A trapped particle with a non-parabolic dispersion

(a) A particle on the line has the energy K + x², with ħ = 1 and K = 2p⁴ − p/4, where p is its momentum. Enclose its lowest level, written E₀.
(b) As in (a), with K = 2p⁴ − p/2.
(c) As in (a), with K = 2p⁴ − 2p.

Bounds are rounded outwards (lower ones down, upper ones up). Gaps and percentages come from the rounded numbers as printed.

(a) In momentum space the trap acts as the kinetic energy and K as the potential. Renaming p as x gives H = −d²/dx² + V. Here V = 2x⁴ − x/4.

For real W(x), integrating ‖ψ′ + Wψ‖² by parts gives H = A†A + U, with A = d/dx + W and U = V + W′ − W². As A†A ≥ 0, E₀ ≥ inf U, and a number lies under U if the difference can be written with no negative term.

With W = ax, U = 2x⁴ − a²x² − x/4 + a, and inf U is largest near a = 1.21. For W = x,
  W′ = 1 and W² = x²
  U = 2x⁴ − x² − x/4 + 1
  U − 37/50 = 2x⁴ − x² − x/4 + 13/50 = 2(x² − 3/10)² + (1/5)(x − 5/8)² + 3/1600 ≥ 0
so E₀ ≥ 37/50 = 0.74.

Upper bound. The mean energy of any trial state is at least E₀. Take ψ = φ = e^(−7x²/8), so that ψ′/φ = −7x/4. Averaging over the normalized φ², x is Gaussian with mean 0 and variance 2/7, so ⟨x⟩ = 0, ⟨x²⟩ = 2/7 and ⟨x⁴⟩ = 12/49. Then
  kinetic = ⟨49x²/16⟩ = 7/8
  potential = ⟨2x⁴ − x/4⟩ = 24/49
and E₀ ≤ 7/8 + 24/49 = 535/392 < 1.365.

So 0.740 ≤ E₀ ≤ 1.365, a gap of 45% of the zero-point energy (1.39). Numerically (uncertified) E₀ ≈ 1.3308. On the same scale the lower bound misses it by 43%, and the upper by 2.5%.

(b) Here V = 2x⁴ − x/2.

With W = ax, U = 2x⁴ − a²x² − x/2 + a, and inf U is largest near a = 1.16. For W = x,
  W′ = 1 and W² = x²
  U = 2x⁴ − x² − x/2 + 1
  U − 7/12 = 2x⁴ − x² − x/2 + 5/12 = 2(x² − 3/8)² + (1/2)(x − 1/2)² + 1/96 ≥ 0
so E₀ ≥ 7/12 > 0.583.

With W = bx + a, U = 2x⁴ − b²x² − (2ab + 1/2)x + b − a², and inf U is largest near a = −0.195 and b = 1.28. For W = 4x/3 − 1/6,
  W′ = 4/3 and W² = 16x²/9 − 4x/9 + 1/36
  U = 2x⁴ − 16x²/9 − x/18 + 47/36
  U − 5/6 = 2x⁴ − 16x²/9 − x/18 + 17/36 = 2(x² − 9/20)² + (1/45)(x − 5/4)² + 13/400 ≥ 0
so E₀ ≥ 5/6 > 0.833.

Upper bound. Take ψ = φ = e^(−(x − 1/10)²), so that ψ′/φ = 1/5 − 2x. Averaging over the normalized φ², x is Gaussian with mean 1/10 and variance 1/4, so ⟨x⟩ = 1/10, ⟨x²⟩ = 13/50 and ⟨x⁴⟩ = 1013/5000. Then
  kinetic = ⟨4x² − 4x/5 + 1/25⟩ = 26/25 − 2/25 + 1/25 = 1
  potential = ⟨2x⁴ − x/2⟩ = 1013/2500 − 1/20 = 222/625
and E₀ ≤ 1 + 222/625 = 847/625 < 1.356.

So 0.833 ≤ E₀ ≤ 1.356, a gap of 36% of the zero-point energy (1.46). Numerically (uncertified) E₀ ≈ 1.3152. On the same scale the lower bounds 0.583 and 0.833 miss it by 50% and 33%, and the upper by 2.8%.

(c) Here V = 2x⁴ − 2x.

With W = ax², U = (2 − a²)x⁴ + (2a − 2)x, and inf U is largest near a = 1.00. For W = x²,
  W′ = 2x and W² = x⁴
  U = x⁴
  U = x⁴ ≥ 0
so E₀ ≥ 0.

With W = bx + a, U = 2x⁴ − b²x² − (2ab + 2)x + b − a², and inf U is largest near a = −0.676 and b = 1.48. For W = 4x/3 − 2/3,
  W′ = 4/3 and W² = 16x²/9 − 16x/9 + 4/9
  U = 2x⁴ − 16x²/9 − 2x/9 + 8/9
  U − 1/3 = 2x⁴ − 16x²/9 − 2x/9 + 5/9 = 2(x² − 1/2)² + (2/9)(x − 1/2)² ≥ 0
so E₀ ≥ 1/3 > 0.333.

With W = kx² + bx + a, U = (2 − k²)x⁴ − 2bkx³ − (2ak + b²)x² + (−2ab + 2k − 2)x + b − a², and inf U is largest near a = −0.512, b = 1.13 and k = 0.636. For W = 2x²/3 + 7x/6 − 1/2,
  W′ = 4x/3 + 7/6 and W² = 4x⁴/9 + 14x³/9 + 25x²/36 − 7x/6 + 1/4
  U = 14x⁴/9 − 14x³/9 − 25x²/36 + x/2 + 11/12
  U − 2/3 = 14x⁴/9 − 14x³/9 − 25x²/36 + x/2 + 1/4 = (14/9)(x² − x/2 − 3/8)² + (1/12)(x − 1/2)² + 1/96 ≥ 0
so E₀ ≥ 2/3 > 0.666.

Upper bound. Take ψ = φ = e^(−(x − 1/4)²), so that ψ′/φ = 1/2 − 2x. Averaging over the normalized φ², x is Gaussian with mean 1/4 and variance 1/4, so ⟨x⟩ = 1/4, ⟨x²⟩ = 5/16 and ⟨x⁴⟩ = 73/256. Then
  kinetic = ⟨4x² − 2x + 1/4⟩ = 5/4 − 1/2 + 1/4 = 1
  potential = ⟨2x⁴ − 2x⟩ = 73/128 − 1/2 = 9/128
and E₀ ≤ 1 + 9/128 = 137/128 < 1.071.

So 0.666 ≤ E₀ ≤ 1.071, a gap of 21% of the zero-point energy (1.96). Numerically (uncertified) E₀ ≈ 1.0136. On the same scale the lower bounds 0.000, 0.333 and 0.666 miss it by 52%, 35% and 18%, and the upper by 2.9%.